4-state Potts chain, with J₁, J₂, J₃ and h

Each site of an infinite chain has a colour s, which is a, b, c or d. The energy is the sum over i of w = J₁δ(sᵢ₋₁, sᵢ) + J₂δ(sᵢ₋₂, sᵢ) + J₃δ(sᵢ₋₃, sᵢ) − hδ(sᵢ, a). Bound the least energy per site, E₀, over all sequences, for (J₁, J₂, J₃, h) = (−2, 2, 1, 1), (−3, 2, 2, 3) and (2, 2, 1, 8).

The colours other than a are equivalent, so after each step they are renamed in order of first appearance in the state. A sequence is a walk v → v′ on 15 states, the last three symbols, and w(x) is the cost of appending x. For any function u, u(v′) − u(v) telescopes, so E₀ ≥ min [w + u(v′) − u(v)] over all steps. Any cycle's mean cost is an upper bound, and the best u reaches the minimum mean cycle.

For (−2, 2, 1, 1), no step is cheaper than appending a to bba, so E₀ ≥ −2 − 1 = −3. Let fₖ(v) = min [w + fₖ₋₁(v′)], with f₀ = 0, be the least cost of k steps from v.

v | w(a) | w(b) | w(c) | w(d) | f₁ | f₂ | f₃ | f₄ | f₅
aaa | 0 | 0 | 0 | 0 | 0 | −2 | −2 | −5 | −6
aab | 2 | −2 | 0 | 0 | −2 | −2 | −5 | −6 | −8
aba | −2 | 2 | 0 | 0 | −2 | −3 | −4 | −5 | −7
abb | 0 | 0 | 0 | 0 | 0 | −3 | −4 | −6 | −7
abc | 0 | 2 | −2 | 0 | −2 | −3 | −6 | −7 | −8
baa | −1 | 1 | 0 | 0 | −1 | −2 | −3 | −5 | −6
bab | 1 | −1 | 0 | 0 | −1 | −2 | −4 | −6 | −7
bac | 1 | 1 | −2 | 0 | −2 | −2 | −5 | −6 | −8
bba | −3 | 3 | 0 | 0 | −3 | −4 | −5 | −6 | −8
bbb | −1 | 1 | 0 | 0 | −1 | −4 | −5 | −6 | −7
bbc | −1 | 3 | −2 | 0 | −2 | −4 | −6 | −7 | −8
bca | −3 | 1 | 2 | 0 | −3 | −4 | −5 | −6 | −8
bcb | −1 | −1 | 2 | 0 | −1 | −4 | −5 | −6 | −7
bcc | −1 | 1 | 0 | 0 | −1 | −4 | −5 | −6 | −7
bcd | −1 | 1 | 2 | −2 | −2 | −4 | −6 | −7 | −8

Cutting the walk into free pieces of k steps gives E₀ ≥ min fₖ/k = −3, −2, −2, −7/4, −8/5. Karp's algorithm finds the cycle (aabbcc), which gives E₀ ≤ −4/3, leaving gaps of 50%, 20%, 20%, 13%, 8.0%. Gaps are relative to the full range of the energy per site, from the minimum to the maximum mean cycle, 10/3. Take u = min [fₖ + (4/3)k] over k = 0 to 5. Then no excess Δ = w + u(v′) − u(v) + 4/3 is negative:

v | u | Δ(a) | Δ(b) | Δ(c) | Δ(d)
aaa | 0 | 4/3 | 0 | 0 | 0
aab | −4/3 | 4 | 0 | 2/3 | 2/3
aba | −2/3 | 0 | 10/3 | 2/3 | 2/3
abb | −2/3 | 1/3 | 2/3 | 0 | 0
abc | −2 | 5/3 | 4 | 0 | 4/3
baa | 0 | 1/3 | 1 | 0 | 0
bab | −2/3 | 7/3 | 1/3 | 0 | 0
bac | −4/3 | 3 | 5/3 | 0 | 2/3
bba | −5/3 | 0 | 16/3 | 5/3 | 5/3
bbb | −4/3 | 0 | 7/3 | 2/3 | 2/3
bbc | −2 | 2/3 | 5 | 0 | 4/3
bca | −5/3 | 0 | 8/3 | 13/3 | 5/3
bcb | −4/3 | 0 | 1/3 | 10/3 | 2/3
bcc | −4/3 | 0 | 5/3 | 4/3 | 2/3
bcd | −2 | 2/3 | 7/3 | 4 | 0

Δ vanishes along bcc → bba → baa → aab → abb → bbc → bcc, which repeats (aabbcc), so E₀ = (3J₁ − 2h)/6 = −4/3. In all, 8 steps on 6 states lie on such cycles. The largest eigenvalue of their adjacency matrix is the root 1.2599 of x³ − 2, whose logarithm, 0.231, is the residual entropy per site. Now vary h alone. As E₀ is concave, certificates at the crossings and limits (not shown) prove the whole table.

a ground state | E₀ | range
(bbccdd) | −1 | h ≤ 0
(aabbcc) | (−3 − h)/3 | 0 ≤ h ≤ 3/2
(aaabb) | (−3 − 3h)/5 | 3/2 ≤ h ≤ 4
(a) | 1 − h | h ≥ 4

For (−3, 2, 2, 3), no step is cheaper than appending a to bba, so E₀ ≥ −3 − 3 = −6. Howard's policy iteration chooses one step p from each state, at first the cheapest. It keeps the best cycle, reroutes the states that miss it, and solves u(v) = w − (cycle mean) + u(v′) along p. The next round takes the steps of least w + u(v′). The table gives each round's p, after rerouting, and its u.

v | w(a) | w(b) | w(c) | w(d) | p₁ | u₁ | p₂ | u₂ | p₃ | u₃
aaa | −2 | 0 | 0 | 0 | a | 0 | b | 13/5 | b | 0
aab | 1 | −3 | 0 | 0 | b | −6 | b | 0 | b | −17/6
aba | −4 | 2 | 0 | 0 | a | −4 | a | 6/5 | a | −7/3
abb | −1 | −1 | 0 | 0 | a | −5 | b | 2/5 | b | −8/3
abc | −1 | 2 | −3 | 0 | c | −8 | c | −8/5 | c | −14/3
baa | −4 | 2 | 0 | 0 | a | −2 | c | 13/5 | a | −7/6
bab | −1 | −1 | 0 | 0 | a | −3 | c | 1 | c | −11/6
bac | −1 | 2 | −3 | 0 | c | −6 | c | 0 | c | −17/6
bba | −6 | 4 | 0 | 0 | a | −6 | a | −4/5 | a | −13/3
bbb | −3 | 1 | 0 | 0 | a | −7 | a | −6/5 | a | −9/2
bbc | −3 | 4 | −3 | 0 | a | −7 | c | −8/5 | c | −14/3
bca | −6 | 2 | 2 | 0 | a | −6 | a | −4/5 | a | −13/3
bcb | −3 | −1 | 2 | 0 | a | −7 | a | −6/5 | a | −9/2
bcc | −3 | 2 | −1 | 0 | a | −7 | a | −6/5 | a | −9/2
bcd | −3 | 2 | 2 | −3 | a | −7 | d | −8/5 | d | −14/3

Gaps are relative to the full range, 29/6.
Round 1: repeating (a) gives E₀ ≤ −2. A worst step, aaa → aab, gives E₀ ≥ −6, a gap of 83%.
Round 2: repeating (aabbbaaccc) gives E₀ ≤ −13/5. The worst step, baa → aaa, gives E₀ ≥ −4 + 13/5 − 13/5 = −4, a gap of 29%.
Round 3: repeating (aaabbb) gives E₀ ≤ −17/6. Take u = u₃. Then no excess Δ = w + u(v′) − u(v) + 17/6 is negative:

v | u | Δ(a) | Δ(b) | Δ(c) | Δ(d)
aaa | 0 | 5/6 | 0 | 0 | 0
aab | −17/6 | 13/3 | 0 | 1 | 1
aba | −7/3 | 0 | 16/3 | 7/3 | 7/3
abb | −8/3 | 1/6 | 0 | 5/6 | 5/6
abc | −14/3 | 13/6 | 5 | 0 | 17/6
baa | −7/6 | 0 | 19/6 | 7/6 | 7/6
bab | −11/6 | 4/3 | 1 | 0 | 0
bac | −17/6 | 7/3 | 3 | 0 | 1
bba | −13/3 | 0 | 28/3 | 13/3 | 13/3
bbb | −9/2 | 0 | 23/6 | 8/3 | 8/3
bbc | −14/3 | 1/6 | 7 | 0 | 17/6
bca | −13/3 | 0 | 19/3 | 22/3 | 13/3
bcb | −9/2 | 0 | 11/6 | 29/6 | 8/3
bcc | −9/2 | 0 | 14/3 | 11/6 | 8/3
bcd | −14/3 | 1/6 | 29/6 | 5 | 0

Δ vanishes along bbb → bba → baa → aaa → aab → abb → bbb, which repeats (aaabbb), so E₀ = (4J₁ + 2J₂ − 3h)/6 = −17/6. In all, 8 steps on 6 states lie on such cycles. The largest eigenvalue of their adjacency matrix is the root 1.2009 of x⁶ − 3, whose logarithm, 0.183, is the residual entropy per site. Now vary h alone.

a ground state | E₀ | range
(bbccdd) | −3/2 | h ≤ 0
(aabbcc) | (−9 − 2h)/6 | 0 ≤ h ≤ 3/4
(aaabbcc) | (−10 − 3h)/7 | 3/4 ≤ h ≤ 4/3
(aaabbb) | (−8 − 3h)/6 | 4/3 ≤ h ≤ 10/3
(aaabb) | (−5 − 3h)/5 | 10/3 ≤ h ≤ 5
(a) | 1 − h | h ≥ 5

For (2, 2, 1, 8), no step is cheaper than appending a to bbb, so E₀ ≥ −8.

v | w(a) | w(b) | w(c) | w(d) | p₁ | u₁ | p₂ | u₂ | p₃ | u₃
aaa | −3 | 0 | 0 | 0 | a | 0 | b | 10/3 | b | 0
aab | −5 | 2 | 0 | 0 | a | −5 | a | 0 | a | −7/2
aba | −5 | 2 | 0 | 0 | a | −3 | a | 5/3 | a | −2
abb | −7 | 4 | 0 | 0 | a | −8 | a | −3 | a | −13/2
abc | −7 | 2 | 2 | 0 | a | −8 | a | −3 | a | −13/2
baa | −4 | 1 | 0 | 0 | a | −1 | c | 10/3 | a | −1/2
bab | −6 | 3 | 0 | 0 | a | −6 | a | −1 | a | −9/2
bac | −6 | 1 | 2 | 0 | a | −6 | a | −1 | a | −9/2
bba | −6 | 3 | 0 | 0 | a | −4 | a | 2/3 | a | −3
bbb | −8 | 5 | 0 | 0 | a | −9 | a | −4 | a | −15/2
bbc | −8 | 3 | 2 | 0 | a | −9 | a | −4 | a | −15/2
bca | −6 | 1 | 2 | 0 | a | −4 | a | 2/3 | a | −3
bcb | −8 | 3 | 2 | 0 | a | −9 | a | −4 | a | −15/2
bcc | −8 | 1 | 4 | 0 | a | −9 | a | −4 | a | −15/2
bcd | −8 | 1 | 2 | 2 | a | −9 | a | −4 | a | −15/2

Gaps are relative to the full range, 17/2.
Round 1: repeating (a) gives E₀ ≤ −3. A worst step, aaa → aab, gives E₀ ≥ −5, a gap of 24%.
Round 2: repeating (aabaac) gives E₀ ≤ −10/3. The worst step, baa → aaa, gives E₀ ≥ −4 + 10/3 − 10/3 = −4, a gap of 7.8%.
Round 3: repeating (aaab) gives E₀ ≤ −7/2. Take u = u₃. Then no excess Δ = w + u(v′) − u(v) + 7/2 is negative:

v | u | Δ(a) | Δ(b) | Δ(c) | Δ(d)
aaa | 0 | 1/2 | 0 | 0 | 0
aab | −7/2 | 0 | 5/2 | 1/2 | 1/2
aba | −2 | 0 | 3 | 1 | 1
abb | −13/2 | 0 | 13/2 | 5/2 | 5/2
abc | −13/2 | 0 | 9/2 | 9/2 | 5/2
baa | −1/2 | 0 | 3/2 | 1/2 | 1/2
bab | −9/2 | 0 | 9/2 | 3/2 | 3/2
bac | −9/2 | 0 | 5/2 | 7/2 | 3/2
bba | −3 | 0 | 5 | 2 | 2
bbb | −15/2 | 0 | 17/2 | 7/2 | 7/2
bbc | −15/2 | 0 | 13/2 | 11/2 | 7/2
bca | −3 | 0 | 3 | 4 | 2
bcb | −15/2 | 0 | 13/2 | 11/2 | 7/2
bcc | −15/2 | 0 | 9/2 | 15/2 | 7/2
bcd | −15/2 | 0 | 9/2 | 11/2 | 11/2

Δ vanishes along aab → aba → baa → aaa → aab, which repeats (aaab), so E₀ = (2J₁ + 2J₂ + 2J₃ − 3h)/4 = −7/2. In all, 6 steps on 4 states lie on such cycles. The largest eigenvalue of their adjacency matrix is the root 1.3161 of x⁴ − 3, whose logarithm, 0.275, is the residual entropy per site. Now vary h alone.

a ground state | E₀ | range
(bbcddbccd) | 2/3 | h ≤ −8/3
(abcd) | −h/4 | −8/3 ≤ h ≤ 8/3
(aabcd) | (2 − 2h)/5 | 8/3 ≤ h ≤ 7/2
(aabc) | (3 − 2h)/4 | 7/2 ≤ h ≤ 13/2
(aaabc) | (7 − 3h)/5 | 13/2 ≤ h ≤ 22/3
(aaab) | (10 − 3h)/4 | 22/3 ≤ h ≤ 10
(a) | 5 − h | h ≥ 10